A quantum Hall bilayer at total filling 2/5 of the n = 1 Landau level, with bare Coulomb repulsion

Spin-polarized electrons, half in each of two infinite planes, are confined to the n = 1 Landau level, at total filling ν = 2/5, with no tunnelling. Lengths are in magnetic lengths ℓ, and energies in e²/ℓ. The pair potential is v(r) = 1/r, with transform v̂(k) = 2π/k. The level's form factor is F = 1 − (1/2)x, with x = k². Between the layers it is v_o = v(√(r² + d²)), for separations d = 0.5, 1 and 4. We bound ε, the least interaction energy per particle less the uniform mean field, in this projected model.

Bounds are rounded outwards: lower ones and their terms down, and upper ones (the trial states' energies) up. Gaps and percentages come from the printed numbers.

A particle has on average aₘ ≥ 0 partners of relative angular momentum m in its own layer, and bₘ ≥ 0 in the other. The guiding centres Rⱼ have three nonnegative structure factors s = ⟨|Σⱼσⱼ exp(ik·Rⱼ)|²⟩/N, averaged over angles. In s₊, σ = 1 and the mean density's peak is removed; in s₋, σ = ±1 by layer; and in sₓ, σ flips the layer. With [f] = ∫s f exp(−x/2) dx, x = k² and Laguerre's Lₘ(x),

aₘ = 2/5 − 2(−1)ᵐ + ([Lₘ]₊ + [Lₘ]₋)/2, bₘ = 2/5 + ([Lₘ]₊ − [Lₘ]₋)/2, [Lₘ]ₓ = (−1)ᵐ(2 − bₘ).

The last relation holds because swapping a pair's labels is, by the statistics, swapping its positions. Likewise aₘ = 0 for even m. With U_± = F²(v̂ ± v̂_o)/(8π), ε = ε₀ + ([U₊]₊ + [U₋]₋)/2, where ε₀ = −½∫(U₊ + U₋) exp(−x/2) dx = −0.47000, rounded down. Since s ≥ 0, any W ≤ U has [W] ≤ [U], and any Y ≥ 0 has [Y] ≥ 0. A certificate is a W whose moment the constraints bound from below. Interval arithmetic proves each inequality for all x > 0.

d = 0.5.
W₊ = 0.0729L₀ + 0.00615L₁ + 0.0636L₂ + 0.0104L₃ = 0.15305 − 0.16455x + 0.0948x²/2 − 0.0104x³/6 ≤ U₊
W₋ = 0.0454L₀ + 0.00615L₁ + 0.0383L₂ + 0.0044L₃ = 0.09425 − 0.09595x + 0.0515x²/2 − 0.0044x³/6 ≤ U₋
Y = 0.0001L₀ ≥ 0

x | 0.5 | 1 | 1.5 | 2.1 | 4 | 6.8 | 9 | 15
U₊ | 0.3385 | 0.1004 | 0.0197 | 0.0006 | 0.1710 | 0.7021 | 1.249 | 3.121
W₊ | 0.0824 | 0.0342 | 0.0070 | 0.0005 | 0.1423 | 0.6809 | 1.248 | 2.500
U₋ | 0.0592 | 0.0246 | 0.0058 | 0.0002 | 0.0790 | 0.4023 | 0.7931 | 2.334
W₋ | 0.0526 | 0.0233 | 0.0058 | −0.0005 | 0.0755 | 0.4019 | 0.7819 | 1.974
Y | 0.0001 | 0.0001 | 0.0001 | 0.0001 | 0.0001 | 0.0001 | 0.0001 | 0.0001

So [W₊]₊ + [W₋]₋ − [Y]ₓ = 0.386 − 0.3061ν + 0.0276b₀ + 0.0123a₁ + 0.0253b₂ + 0.0148a₃ + 0.006b₃, and ε ≥ −0.47000 + 0.13178 = −0.33822.

d = 1.
W₊ = 0.07255L₀ + 0.01275L₁ + 0.05695L₂ + 0.00915L₃ = 0.1514 − 0.1541x + 0.0844x²/2 − 0.00915x³/6 ≤ U₊
W₋ = 0.06615L₀ + 0.01275L₁ + 0.05135L₂ + 0.00875L₃ = 0.139 − 0.1417x + 0.0776x²/2 − 0.00875x³/6 ≤ U₋
Y = 0.0001L₀ ≥ 0

x | 0.5 | 1 | 1.6 | 1.9 | 4 | 6.9 | 8.8 | 15
U₊ | 0.2969 | 0.0855 | 0.0101 | 0.0006 | 0.1419 | 0.6126 | 1.024 | 2.784
W₊ | 0.0847 | 0.0380 | 0.0066 | 0.0005 | 0.1126 | 0.5963 | 1.024 | 2.188
U₋ | 0.1008 | 0.0395 | 0.0057 | 0.0003 | 0.1081 | 0.5300 | 0.9241 | 2.671
W₋ | 0.0777 | 0.0346 | 0.0056 | −0.0002 | 0.0997 | 0.5295 | 0.9029 | 1.822
Y | 0.0001 | 0.0001 | 0.0001 | 0.0001 | 0.0001 | 0.0001 | 0.0001 | 0.0001

So [W₊]₊ + [W₋]₋ − [Y]ₓ = 0.407 − 0.3028ν + 0.0065b₀ + 0.0255a₁ + 0.0056b₂ + 0.0179a₃ + 0.0004b₃, and ε ≥ −0.47000 + 0.14294 = −0.32706.

d = 4.
W₊ = 0.077L₀ + 0.0175L₁ + 0.057L₂ + 0.0105L₃ = 0.162 − 0.163x + 0.0885x²/2 − 0.0105x³/6 ≤ U₊
W₋ = W₊ ≤ U₋

x | 0.5 | 1 | 1.8 | 3.9 | 7.6 | 10 | 15
U₊ | 0.2106 | 0.0636 | 0.0019 | 0.1143 | 0.7110 | 1.265 | 2.727
W₊ | 0.0913 | 0.0415 | 0.0018 | 0.0955 | 0.7109 | 1.207 | 1.767
U₋ | 0.1871 | 0.0614 | 0.0019 | 0.1142 | 0.7110 | 1.265 | 2.727

So [W₊]₊ + [W₋]₋ = 0.424 − 0.324ν + 0.035a₁ + 0.021a₃, and ε ≥ −0.47000 + 0.14720 = −0.32280.

Upper bounds come from Hartree–Fock states. In a coherent one every electron is in the layers' even superposition, and in a staggered one each layer has its own shifted copy of the pattern.

State | d = 0.5 | d = 1 | d = 4
coherent uniform occupation | −0.1564 | −0.1423 | −0.1156
coherent stripes | −0.2872 (period 5.1) | −0.2660 (period 5.1) | −0.2124 (period 5.1)
coherent triangular Wigner crystal | −0.2910 | −0.2702 | −0.2155
coherent triangular crystal of 2-particle bubbles | −0.2959 | −0.2741 | −0.2186
coherent triangular crystal of 3-particle bubbles | −0.2798 | −0.2604 | −0.2095
staggered stripes | −0.2818 (period 9.6) | −0.2597 (period 7.3) | −0.2540 (period 5.5)
staggered triangular Wigner crystal | −0.2898 | −0.2895 | −0.2887
staggered square Wigner crystal | −0.2928 | −0.2897 | −0.2856
staggered square crystal of 2-particle bubbles | −0.2900 | −0.2718 | −0.2375

Optimized lower bounds follow, first from the pair constraints up to a given m, and last with one group of them left out.

Constraints | d = 0.5 | d = 1 | d = 4 | Time
s ≥ 0 alone | −0.4700 | −0.4700 | −0.4700 | –
m ≤ 1 | −0.4700 | −0.4700 | −0.4700 | 0.07 s
m ≤ 3 | −0.3379 | −0.3268 | −0.3227 | 0.1 s
m ≤ 5 | −0.3348 | −0.3195 | −0.3104 | 0.2 s
m ≤ 7 | −0.3348 | −0.3193 | −0.3087 | 0.2 s
m ≤ 11 | −0.3344 | −0.3190 | −0.3086 | 0.3 s
m ≤ 15 | −0.3341 | −0.3187 | −0.3084 | 0.5 s
m ≤ 19 | −0.3341 | −0.3187 | −0.3082 | 0.7 s
m ≤ 19 without the statistics' zeros | −0.3343 | −0.3187 | −0.3084 | –
m ≤ 18 without aₘ ≥ 0 | −0.3505 | −0.3442 | −0.3426 | –
m ≤ 19 without bₘ ≥ 0 | −0.3579 | −0.3252 | −0.3082 | –
m ≤ 19 without sₓ ≥ 0 | −0.3341 | −0.3187 | −0.3082 | –

With gaps relative to the best trial energy:
At d = 0.5, −0.3341 ≤ ε ≤ −0.2959 (13%).
At d = 1, −0.3187 ≤ ε ≤ −0.2897 (10%).
At d = 4, −0.3082 ≤ ε ≤ −0.2887 (6.8%).

The first amplitudes at the relaxations' optima are uncertified, and 0 means under 0.0005.

m | 0 | 1 | 2 | 3 | 4 | 5 | 6 | 7
pseudopotential Vₘ in a layer | 0.609 | 0.415 | 0.450 | 0.315 | 0.264 | 0.232 | 0.210 | 0.194
d = 0.5, Vₘ across | 0.504 | 0.394 | 0.365 | 0.301 | 0.258 | 0.229 | 0.208 | 0.192
d = 0.5, aₘ | 0 | 0 | 0 | 0 | 0 | 0.43 | 0 | 2.85
d = 0.5, bₘ | 0 | 0.70 | 0 | 0 | 0 | 4.06 | 0 | 0
d = 1, Vₘ across | 0.428 | 0.357 | 0.319 | 0.278 | 0.246 | 0.222 | 0.203 | 0.188
d = 1, aₘ | 0 | 0 | 0 | 0 | 0 | 0 | 0 | 3.17
d = 1, bₘ | 0 | 0.78 | 0 | 0 | 0 | 3.87 | 0 | 0
d = 4, Vₘ across | 0.210 | 0.197 | 0.186 | 0.176 | 0.167 | 0.160 | 0.153 | 0.147
d = 4, aₘ | 0 | 0 | 0 | 0 | 0 | 0 | 0 | 0.83
d = 4, bₘ | 0 | 0 | 1.17 | 1.83 | 0 | 0 | 0 | 0